Boundary terms in a cluster bound for the pair-hopping model on the simple cubic lattice at n = 1/2

Spin-½ electrons move on an infinite three-dimensional lattice. The bond vectors, in the lattice basis, are (1,0,0), (0,1,0), (0,0,1). Each site has six bonds.

  H = Σ_bonds [−t T_ij − W P_ij],

with T_ij = Σ_σ (c†_iσ c_jσ + h.c.), n_i = n_i↑ + n_i↓ and P_ij = c†_i↑ c†_i↓ c_j↓ c_j↑ + h.c. Here t = 1 and W = 2. There are n = 1/2 electrons per site, and e is the ground-state energy per site.

Take the cluster 000 001 002 011 101, with sites numbered 1 to 5 in that order. Sites are named by position, so 100 is the site at (1,0,0). Which equalities between the means of equivalent operators raise its lower bound on e most, once the weights of H's own terms are optimized?

Bounds are rounded outwards (lower ones down, upper ones up). Gaps and percentages come from the printed numbers.

Averaging a ground state over the lattice's symmetries keeps its energy and gives equivalent terms equal means. So if a cluster operator h has the same total coefficient, for each type of term, as one cell of H − μ Σ n_i, then e − 0.5μ = ⟨h⟩, which is at least the lowest level λ of h over all sectors of particle number and Sᶻ. Each bound has its own best μ, and a cluster's means refer to a mixture of the lowest states of h with the right density. The cluster has the bonds 12 23 24 25. Equal weights give
  h = −0.75(T_12 + T_23 + T_24 + T_25) − 1.5(P_12 + P_23 + P_24 + P_25) − μ[0.2(n_1 + n_2 + n_3 + n_4 + n_5)],
and e ≥ −4.5450 at μ ≈ −1.29. The largest sector has 100 states. Some of the means that should agree are (uncertified)
  n_1 0.367, n_2 1.033, n_4 0.367.
The optimized weights, at μ = −4.19, round to
  h = −3(T_12 + T_23 + T_24 + T_25)/4 − 6(P_12 + P_23 + P_24 + P_25)/4 + 1.04(n_1 + n_3 + n_4 + n_5)/4 + 3.15 n_2.
With 0, 1, 2, … electrons the lowest levels are about 0.00, −0.38, −1.723, −1.32, −1.722, −1.11, −1.25, −0.41, −0.34, 4.59, 8.38. The proved minimum gives e ≥ −1.7226 − 4.19 × 0.5 = −3.8176. A separate certificate, not shown, has less rounded coefficients, and its own minimum over all particle numbers gives −3.8174.

Upper bounds come from trial states. Uncorrelated sites, filled at random, have energy 0. A BCS state (on-site pair amplitudes up to 0.39) gives e ≤ −2.6593. Separate rods holding 2/3 of the bonds, in matrix-product states of bond dimension 50, give e ≤ −2.0020. A gap is the distance from a lower bound to −2.6593, relative to the energy 2.6593 gained over the uncorrelated sites.

If operators F and G are equivalent in the lattice, a multiple of F − G may be added to h, and the best one forces ⟨F⟩ = ⟨G⟩. Below, operators are averaged over the permutations generated by (4 5) and (1 3). We write d_i = n_i↑ n_i↓ and X_ij = Σ_σ (c†_iσ c_jσ + h.c.) n_i,−σ. For the three types of operator whose means disagree most, among simple ones on up to three orbitals, imposing just the most violated relation gives
  d_4 − d_2, with mean 0.043: e ≥ −3.7502;
  X_42 − X_24, with mean 0.015: e ≥ −3.8066;
  n_2 d_1 − n_4 d_2, with mean 0.010: e ≥ −3.8051.
Each step below makes such trials and keeps the best, reoptimizing all coefficients. An arrow is a translation, and ~ another symmetry.
step | F | G | their sites | ⟨F⟩, ⟨G⟩ before | both after | lower bound | its rise as a share of the starting gap
1 | d_4 | d_2 | 011 → 001 | 0.200, 0.157 | 0.168 | −3.7502 | 5.8%
2 | X_45 | X_14 | 011 101 ~ 000 011 | 0.256, 0.136 | 0.171 | −3.7471 | 0.3%
3 | d_1 | d_2 | 000 → 001 | 0.188, 0.168 | 0.172 | −3.7233 | 2.1%
4 | n_2 d_4 | n_1 d_2 | 001 011 ~ 000 001 | 0.029, 0.024 | 0.026 | −3.7210 | 0.2%
5 | T_45 | T_14 | 011 101 ~ 000 011 | 0.538, 0.510 | 0.520 | −3.7210 | 0%
6 | X_24 | X_12 | 001 011 ~ 000 001 | 0.223, 0.211 | 0.220 | −3.7190 | 0.2%
7 | X_21 | X_42 | 001 000 ~ 011 001 | 0.227, 0.209 | 0.226 | −3.7112 | 0.7%
8 | n_4 n_5 | n_1 n_4 | 011 101 ~ 000 011 | 0.179, 0.175 | 0.176 | −3.7112 | 0%
9 | n_4 T_15 | n_1 T_45 | 011 000 101 ~ 000 011 101 | 0.120, 0.117 | 0.120 | −3.7112 | 0%

At step 3 the largest mismatch, 0.066 between T_14 and T_45, would have gained 0.0034, against 0.0238 for the one kept.

Optimizing the weights of H's terms imposes 4 relations and gives −3.8174. Whole families, with S_i the spin at i, Y_ij = Σ_σ (c†_iσ c_jσ + h.c.)(n_i,−σ − n_j,−σ)², S_ij = ½ c†_i σ c_j + h.c. (σ being the Pauli matrices) and R_kij = c†_k↑ c†_k↓ (c_i↓ c_j↑ + c_j↓ c_i↑) + h.c., add to that:
family | more relations | lower bound | share of that gap closed
+ d_i | 2 | −3.7233 | 8.1%
+ n_i d_j | 5 | −3.7613 | 4.8%
+ X_ij | 5 | −3.8005 | 1.5%
+ the families on up to two orbitals together | 22 | −3.7108 | 9.2%
+ the families on up to three orbitals together | 47 | −3.7108 | 9.2%
The single families' largest mismatches at the optimized weights are d_1 0.200 against d_2 0.157; n_2 d_1 0.032 against n_1 d_2 0.022; X_12 0.247 against X_21 0.232.
The families T_ij, n_i n_j, S_i·S_j, P_ij, Y_ij, d_i d_j, n_k T_ij, S_k·S_ij, R_kij, d_k T_ij, n_k n_i n_j, n_k S_i·S_j and d_k S_i·S_j, with 35 relations in all, gain next to nothing alone and have no row. The last row took <0.1 s from a warm start, and the nine chosen relations reach 99.6% of its gain over their starting point.

The gap 1.0515 of the best bound splits among the terms of H by the difference of their uncertified means:
term | coefficient per site | mean in the bound | in the best trial state | part of the gap
T_ij | −3 | 0.6407 | 0.2610 | 1.1391
P_ij | −6 | 0.2981 | 0.3127 | −0.0876

Result: −3.7108 ≤ e ≤ −2.6593, a gap of 40%. The lower bound comes from adding the families on up to two orbitals together, by a separate certificate that is not shown.